Critical couplings of the well 1/(1 + r)⁴ in two dimensions, from Birman–Schwinger traces

In the continuum in two dimensions, H = −∇² − g v(r) (ħ = 1, mass ½), with v(r) = 1/(1 + r)⁴. Bound states with |m| = 1 appear at couplings g₁ < g₂ < …. Bound the first two from the sums Tₙ = Σⱼ gⱼ⁻ⁿ, then repeat for |m| = 2 and for |m| = 3.

Bounds are rounded outwards (lower ones down, upper ones up). Percentages come from the printed numbers.

At zero energy the radial function is r f, with f″ + 3f′/r = −g v f and f(0) = 1. It decays when the Jost function D(g) = f(∞) vanishes. Expanding f = Σ(−g)ⁿfₙ gives f₀ = 1 and fₙ₊₁(r) = ∫₀^r s v(s) [1 − (s/r)²] fₙ(s) ds/2, and these nested integrals were enclosed with piecewise Taylor polynomials in 0.8 s. With D = Σ(−g)ⁿdₙ:

d₁ = ∫ r v dr/2 = 1/12 ≈ 0.08333333
d₂ ≈ 0.002655372, d₃ ≈ 0.00004545680, d₄ ≈ 4.875879×10⁻⁷, d₅ ≈ 3.588042×10⁻⁹, d₆ ≈ 1.924381×10⁻¹¹

Decimals are shown rounded, and later steps use unrounded values. D is the determinant Π(1 − g/gⱼ) of a positive kernel, so T₁ = d₁, T₂ = d₁T₁ − 2d₂, and so on by Newton's identities:

T₂ ≈ 0.006944444 − 0.005310744 ≈ 0.001633700
T₃ ≈ 0.00013614167 − 0.00022128101 + 0.00013637040 ≈ 0.00005123106
T₄ ≈ 4.2692552×10⁻⁶ − 4.3380818×10⁻⁶ + 3.7880667×10⁻⁶ − 1.9503515×10⁻⁶ ≈ 1.768889×10⁻⁶
T₅ ≈ 6.294051×10⁻⁸, T₆ ≈ 2.263754×10⁻⁹

Positivity means Tₙ^(−1/n) < g₁ < Tₙ₋₁/Tₙ. By Bonferroni's inequalities, the first zero of D cut off at order n is a lower bound for odd n and an upper one for even n. A validated node count gives 27.6172 < g₁ < 27.6173, and brackets give each printed bound's relative error, from the middle of that interval.

n | Tₙ^(−1/n) | Tₙ₋₁/Tₙ | zero at order n
1 | 12.0 (57%) | none | 12.0 (57%)
2 | 24.7 (11%) | 51.1 (85%) | none
3 | 26.92 (2.5%) | 31.9 (16%) | 21.0 (24%)
4 | 27.42 (0.71%) | 29.0 (5.0%) | none
5 | 27.555 (0.23%) | 28.11 (1.8%) | 26.87 (2.7%)
6 | 27.596 (0.077%) | 27.81 (0.70%) | 27.73 (0.41%)

Four traces also define a 2×2 Ritz problem, (T₁ − gT₂)(T₃ − gT₄) = (T₂ − gT₃)², or g² − 240.2276g + 6033.967 = 0. Its roots G₁ ≈ 28.4985 and G₂ ≈ 211.73 give g₁ ≤ 28.50, 1.6 times closer than T₃/T₄, and g₂ ≤ 212. Taking G₂⁻⁴ ≈ 4.98×10⁻¹⁰ out of T₄ raises that trace's bound from 27.4204 to g₁ ≥ 27.4223, which removes 0.97% of its error. Taking G₁⁻³ ≈ 0.000043205 out of T₃ gives g₂ ≥ 49.9, which is 27% below the node count's g₂ ≈ 68.454.

For |m| = 2, the kernel is [1 − (s/r)⁴]/4:
d₁ = ∫ r v dr/4 = 1/24 ≈ 0.04166667
d₂ ≈ 0.0007593044, d₃ ≈ 8.171377×10⁻⁶, d₄ ≈ 5.906404×10⁻⁸
T₂ ≈ 0.0017361111 − 0.0015186088 ≈ 0.0002175023
T₃ ≈ 9.0625946×10⁻⁶ − 0.0000316376842 + 0.0000245141296 ≈ 1.939040×10⁻⁶
T₄ ≈ 8.079333×10⁻⁸ − 1.6515043×10⁻⁷ + 3.4047402×10⁻⁷ − 2.3625617×10⁻⁷ ≈ 1.986075×10⁻⁸
Then g² − 724.7689g + 59809.09 = 0, so 84.2 ≤ g₁ ≤ 95.0 and, from T₃, 109 ≤ g₂ ≤ 630.

For |m| = 3, the kernel is [1 − (s/r)⁶]/6:
d₁ = ∫ r v dr/6 = 1/36 ≈ 0.02777778
d₂ ≈ 0.0003531265, d₃ ≈ 2.753678×10⁻⁶, d₄ ≈ 1.489090×10⁻⁸
T₂ ≈ 0.00077160494 − 0.00070625308 ≈ 0.00006535186
T₃ ≈ 1.8153295×10⁻⁶ − 9.8090705×10⁻⁶ + 8.2610328×10⁻⁶ ≈ 2.672918×10⁻⁷
T₄ ≈ 7.4247727×10⁻⁹ − 2.30774769×10⁻⁸ + 7.64910445×10⁻⁸ − 5.95635901×10⁻⁸ ≈ 1.274750×10⁻⁹
Then g² − 1512.488g + 265874.6 = 0, so 167 ≤ g₁ ≤ 204 and, from T₄, 195 ≤ g₂ ≤ 1310.

In these two cases node counts give g₁ ≈ 87.009 and 178.36, and g₂ ≈ 150.40 and 264.34, so g₂/g₁ goes from 2.48 to 1.73 and 1.48. Bargmann's 1/T₁ now falls short of g₁ by 72% and 80%, and T₂^(−1/2) by 22% and 31%. These intervals don't order the second |m| = 1 level and the first |m| = 3 level, which the node count puts at g ≈ 68.454 and 178.36.